Two equal rooms joined by one door

The hard box 0 < x < 20, 0 < y < 12 has a thin hard wall at x = 10, open for 3 < y < 7. Bound the lowest levels of the continuum −∇².

Bounds, including those on the lowest level's shift, are rounded outwards (lower ones down, upper ones up). Gaps and the shift come from the printed numbers.

Without the wall, the first levels are 17π²/1800 = 0.09321 and 61π²/3600 = 0.167235. With the door shut, the first is 61π²/3600 = 0.167235. At energy E, the mode sin qy with q = mπ/12 has κ = √(q² − E), and with unit value at the wall and zero at both ends, its slope drops there by D = 2κ coth 10κ.

Weinstein's method lowers the levels by relaxing ψ = 0 on the wall to the single condition ∫gψ dy = 0. Take g = 1 on (0, 2.75), 9 on (2.75, 3), 12 on (7, 7.25) and 1 on (7.25, 12), so that G = ∫g sin qy dy = [1 + 8 cos(11q/4) − 9 cos(3q) + 12 cos(7q) − 11 cos(29q/4) − cos(12q)]/q. At E = 0.143:

m | κ | D | G | G²/D ≤
1 | 0.27288i | −1.246 | 7.948 | −50.69
2 | 0.36215 | 0.7253 | −1.1864 | 1.95
3 | 0.6884 | 1.377 | 4.149 | 12.51
4 | 0.9765 | 1.953 | 4.226 | 9.15
5 | 1.253 | 2.506 | 0.439 | 0.08
6 | 1.5246 | 3.049 | −4.629 | 7.03
7 | 1.793 | 3.586 | 0.834 | 0.20
8 | 2.060 | 4.120 | 0.694 | 0.12
9 | 2.3257 | 4.651 | −1.213 | 0.32
10 | 2.5905 | 5.181 | 1.664 | 0.54

The later terms add at most 18.74, for a total of at most −0.05. A negative total means that the constraint removes the one level below E, so λ₁ ≥ 0.143. From above, let ψ solve −∇²ψ = Eψ in each room. Across the door it is piecewise linear, with 0 at the ends and 2 at 3.5, 3 at 5 and 2 at 6.5. Its transform is F = [−4 sin(3q) + 10/3 sin(7q/2) + 4/3 sin(5q) + 10/3 sin(13q/2) − 4 sin(7q)]/q². At E = 0.149:

m | κ | D | F | F²D ≤
1 | 0.28366i | −1.802 | 7.953 | −113.9
2 | 0.35377 | 0.7087 | 3.734 | 9.9
3 | 0.6840 | 1.368 | −4.453 | 27.2
4 | 0.9735 | 1.947 | −4.212 | 34.6
5 | 1.251 | 2.502 | 0.863 | 1.9
6 | 1.5226 | 3.045 | 1.872 | 10.7
7 | 1.7915 | 3.583 | 0.162 | 0.1
8 | 2.0585 | 4.117 | 0.263 | 0.3
9 | 2.3244 | 4.649 | 0.615 | 1.8
10 | 2.5894 | 5.179 | −0.5384 | 1.6

The later terms add at most 18.7, for a total of at most −7.1. This has the sign of ∫|∇ψ|² − Eψ², so λ₁ ≤ 0.149. With several functions of each kind the sums become matrices, whose negative eigenvalues count the levels. The first row below starts afresh, with a constant g on each piece of wall and a single hat function in each door, and later rows subdivide these, most finely near the wall's tips. Levels that the first row already fixes to within 0.05% are left out.

functions g, ψ | λ₁ | λ₃ | λ₅ | λ₁'s gap/shift | time
2, 1 | 0.134 to 0.153 | 0.329 to 0.364 | 0.375 to 0.404 | 92% | 0.2 s
8, 5 | 0.1458 to 0.1475 | 0.3528 to 0.3559 | 0.3893 to 0.3925 | 8.3% | 0.2 s
16, 11 | 0.14647 to 0.14683 | 0.3540 to 0.3547 | 0.3905 to 0.3912 | 1.8% | 0.2 s
32, 21 | 0.146631 to 0.146671 | 0.3543 to 0.3544 | 0.3908 to 0.3910 | 0.19% | 0.3 s

The shift of λ₁ from the shut room is 0.02056 to 0.02061, and the table divides by the first. This shift is also the splitting from the lowest odd state, since that ignores the door.